Keeping one direction of a positive remainder for a quadratic-plus-quartic potential in four dimensions

(a) A particle in four dimensions has H = −∇² + V with V = 4r⁴ + r²/4 (ħ²/2m = 1). E₀ is its lowest energy with angular momentum ℓ = 3. Compare V with a solvable potential, then improve that bound by the Cauchy–Schwarz inequality.
(b) As in (a), with V = 4r⁴ + 2r².
(c) As in (a), with V = 4r⁴ + 4r².

Bounds are rounded outwards (lower ones down, upper ones up). Percentages come from the rounded numbers as printed.

(a) Writing ψ = r³Yf(r), with Y a spherical harmonic, makes f a radial function in 10 dimensions, with ∇²f = f″ + 9f′/r and weight r⁹.

With the harmonic potential V₀ = 16r², H₀ has levels eₙ = 4(4n + 10). It has φ = e^(−2r²) at energy e₀ = 40 and a gap Δ = 16 above it. The remainder P = V − V₀ + 125/8 is nonnegative,
  V − V₀ + 125/8 = 4r⁴ − 63r²/4 + 125/8 = 4(r² − 63/32)² + 31/256 ≥ 0
and dropping it gives E₀ ≥ 40 − 125/8 = 195/8.

Keep instead P ≥ |Pφ⟩⟨Pφ|/⟨P⟩ and H₀ ≥ e₀ + Δ(1 − |φ⟩⟨φ|). Their sum exceeds e₀ by at least the lower eigenvalue δ of a 2 × 2 matrix on the span of φ and Pφ, with trace Δ + ⟨P²⟩/⟨P⟩ and determinant Δ⟨P⟩. Averaging over the normalized φ², ⟨rⁿ⁺²⟩/⟨rⁿ⟩ = (n + 10)/8, so ⟨r²⟩ = 5/4, ⟨r⁴⟩ = 15/8, ⟨r⁶⟩ = 105/32 and ⟨r⁸⟩ = 105/16. Then
  ⟨P⟩ = ⟨4r⁴ − 63r²/4 + 125/8⟩ = 15/2 − 315/16 + 125/8 = 55/16
  ⟨P²⟩ = ⟨16r⁸ − 126r⁶ + 5969r⁴/16 − 7875r²/16 + 15625/64⟩ = 105 − 6615/16 + 89535/128 − 39375/64 + 15625/64 = 2555/128
  trace = 16 + (2555/128)/(55/16) = 1919/88 and determinant = 55
so E₀ ≥ 195/8 + δ = 195/8 + 1919/176 − √((1919/176)² − 55) > 27.285. From above, φ itself gives E₀ ≤ 195/8 + 55/16 = 445/16 < 27.813.

Take f = (1 + 3r²/2)φ with φ = e^(−9r²/4), so that f′/φ = −27r³/4 − 3r/2. Averaging over the normalized φ², ⟨rⁿ⁺²⟩/⟨rⁿ⟩ = (n + 10)/9, so ⟨r²⟩ = 10/9, ⟨r⁴⟩ = 40/27, ⟨r⁶⟩ = 560/243 and ⟨r⁸⟩ = 8960/2187. Then
  norm = ⟨9r⁴/4 + 3r² + 1⟩ = 10/3 + 10/3 + 1 = 23/3
  kinetic = ⟨729r⁶/16 + 81r⁴/4 + 9r²/4⟩ = 105 + 30 + 5/2 = 275/2
  potential = ⟨9r⁸ + 201r⁶/16 + 19r⁴/4 + r²/4⟩ = 8960/243 + 2345/81 + 190/27 + 5/18 = 35545/486
and E₀ ≤ (275/2 + 35545/486)/(23/3) = 51185/1863 < 27.475.

So 27.285 ≤ E₀ ≤ 27.475, a gap of 0.69% of the height above the bottom of the well. Numerically (uncertified) E₀ ≈ 27.4561. On the same scale the lower bounds 24.375 and 27.285 miss it by 11% and 0.62%, and the upper bounds 27.813 and 27.475 by 1.3% and 0.069%. The projection recovers 94% of what dropping P lost.

(b) With the harmonic potential V₀ = 16r², H₀ has levels eₙ = 4(4n + 10). It has φ = e^(−2r²) at energy e₀ = 40 and a gap Δ = 16 above it. The remainder P = V − V₀ + 49/4 is nonnegative,
  V − V₀ + 49/4 = 4r⁴ − 14r² + 49/4 = 4(r² − 7/4)² ≥ 0
and dropping it gives E₀ ≥ 40 − 49/4 = 111/4.

Averaging over the normalized φ², ⟨rⁿ⁺²⟩/⟨rⁿ⟩ = (n + 10)/8, so ⟨r²⟩ = 5/4, ⟨r⁴⟩ = 15/8, ⟨r⁶⟩ = 105/32 and ⟨r⁸⟩ = 105/16. Then
  ⟨P⟩ = ⟨4r⁴ − 14r² + 49/4⟩ = 15/2 − 35/2 + 49/4 = 9/4
  ⟨P²⟩ = ⟨16r⁸ − 112r⁶ + 294r⁴ − 343r² + 2401/16⟩ = 105 − 735/2 + 2205/4 − 1715/4 + 2401/16 = 161/16
  trace = 16 + (161/16)/(9/4) = 737/36 and determinant = 36
so E₀ ≥ 111/4 + δ = 111/4 + 737/72 − √((737/72)² − 36) > 29.692. From above, φ itself gives E₀ ≤ 111/4 + 9/4 = 30.

Take f = (1 + 3r²)φ with φ = e^(−5r²/2), so that f′/φ = r − 15r³. Averaging over the normalized φ², ⟨rⁿ⁺²⟩/⟨rⁿ⟩ = (n + 10)/10, so ⟨r²⟩ = 1, ⟨r⁴⟩ = 6/5, ⟨r⁶⟩ = 42/25 and ⟨r⁸⟩ = 336/125. Then
  norm = ⟨9r⁴ + 6r² + 1⟩ = 54/5 + 6 + 1 = 89/5
  kinetic = ⟨225r⁶ − 30r⁴ + r²⟩ = 378 − 36 + 1 = 343
  potential = ⟨36r⁸ + 42r⁶ + 16r⁴ + 2r²⟩ = 12096/125 + 1764/25 + 96/5 + 2 = 23566/125
and E₀ ≤ (343 + 23566/125)/(89/5) = 66441/2225 < 29.862.

So 29.692 ≤ E₀ ≤ 29.862, a gap of 0.57% of the height above the bottom of the well. Numerically (uncertified) E₀ ≈ 29.8228. On the same scale the lower bounds 27.750 and 29.692 miss it by 7.0% and 0.44%, and the upper bounds 30.000 and 29.862 by 0.59% and 0.13%. The projection recovers 94% of what dropping P lost.

(c) With the harmonic potential V₀ = 16r², H₀ has levels eₙ = 4(4n + 10). It has φ = e^(−2r²) at energy e₀ = 40 and a gap Δ = 16 above it. The remainder P = V − V₀ + 9 is nonnegative,
  V − V₀ + 9 = 4r⁴ − 12r² + 9 = 4(r² − 3/2)² ≥ 0
and dropping it gives E₀ ≥ 40 − 9 = 31.

Averaging over the normalized φ², ⟨rⁿ⁺²⟩/⟨rⁿ⟩ = (n + 10)/8, so ⟨r²⟩ = 5/4, ⟨r⁴⟩ = 15/8, ⟨r⁶⟩ = 105/32 and ⟨r⁸⟩ = 105/16. Then
  ⟨P⟩ = ⟨4r⁴ − 12r² + 9⟩ = 15/2 − 15 + 9 = 3/2
  ⟨P²⟩ = ⟨16r⁸ − 96r⁶ + 216r⁴ − 216r² + 81⟩ = 105 − 315 + 405 − 270 + 81 = 6
  trace = 16 + 6/(3/2) = 20 and determinant = 24
so E₀ ≥ 31 + δ = 31 + 10 − √(10² − 24) = 41 − 2√19 > 32.282. From above, φ itself gives E₀ ≤ 31 + 3/2 = 65/2 = 32.5.

Take f = (1 + 5r²/3)φ with φ = e^(−5r²/2), so that f′/φ = −25r³/3 − 5r/3. Averaging over the normalized φ², ⟨rⁿ⁺²⟩/⟨rⁿ⟩ = (n + 10)/10, so ⟨r²⟩ = 1, ⟨r⁴⟩ = 6/5, ⟨r⁶⟩ = 42/25 and ⟨r⁸⟩ = 336/125. Then
  norm = ⟨25r⁴/9 + 10r²/3 + 1⟩ = 10/3 + 10/3 + 1 = 23/3
  kinetic = ⟨625r⁶/9 + 250r⁴/9 + 25r²/9⟩ = 350/3 + 100/3 + 25/9 = 1375/9
  potential = ⟨100r⁸/9 + 220r⁶/9 + 52r⁴/3 + 4r²⟩ = 448/15 + 616/15 + 104/5 + 4 = 1436/15
and E₀ ≤ (1375/9 + 1436/15)/(23/3) = 11183/345 < 32.415.

So 32.282 ≤ E₀ ≤ 32.415, a gap of 0.41% of the height above the bottom of the well. Numerically (uncertified) E₀ ≈ 32.4041. On the same scale the lower bounds 31.000 and 32.282 miss it by 4.3% and 0.38%, and the upper bounds 32.500 and 32.415 by 0.30% and 0.034%. The projection recovers 91% of what dropping P lost.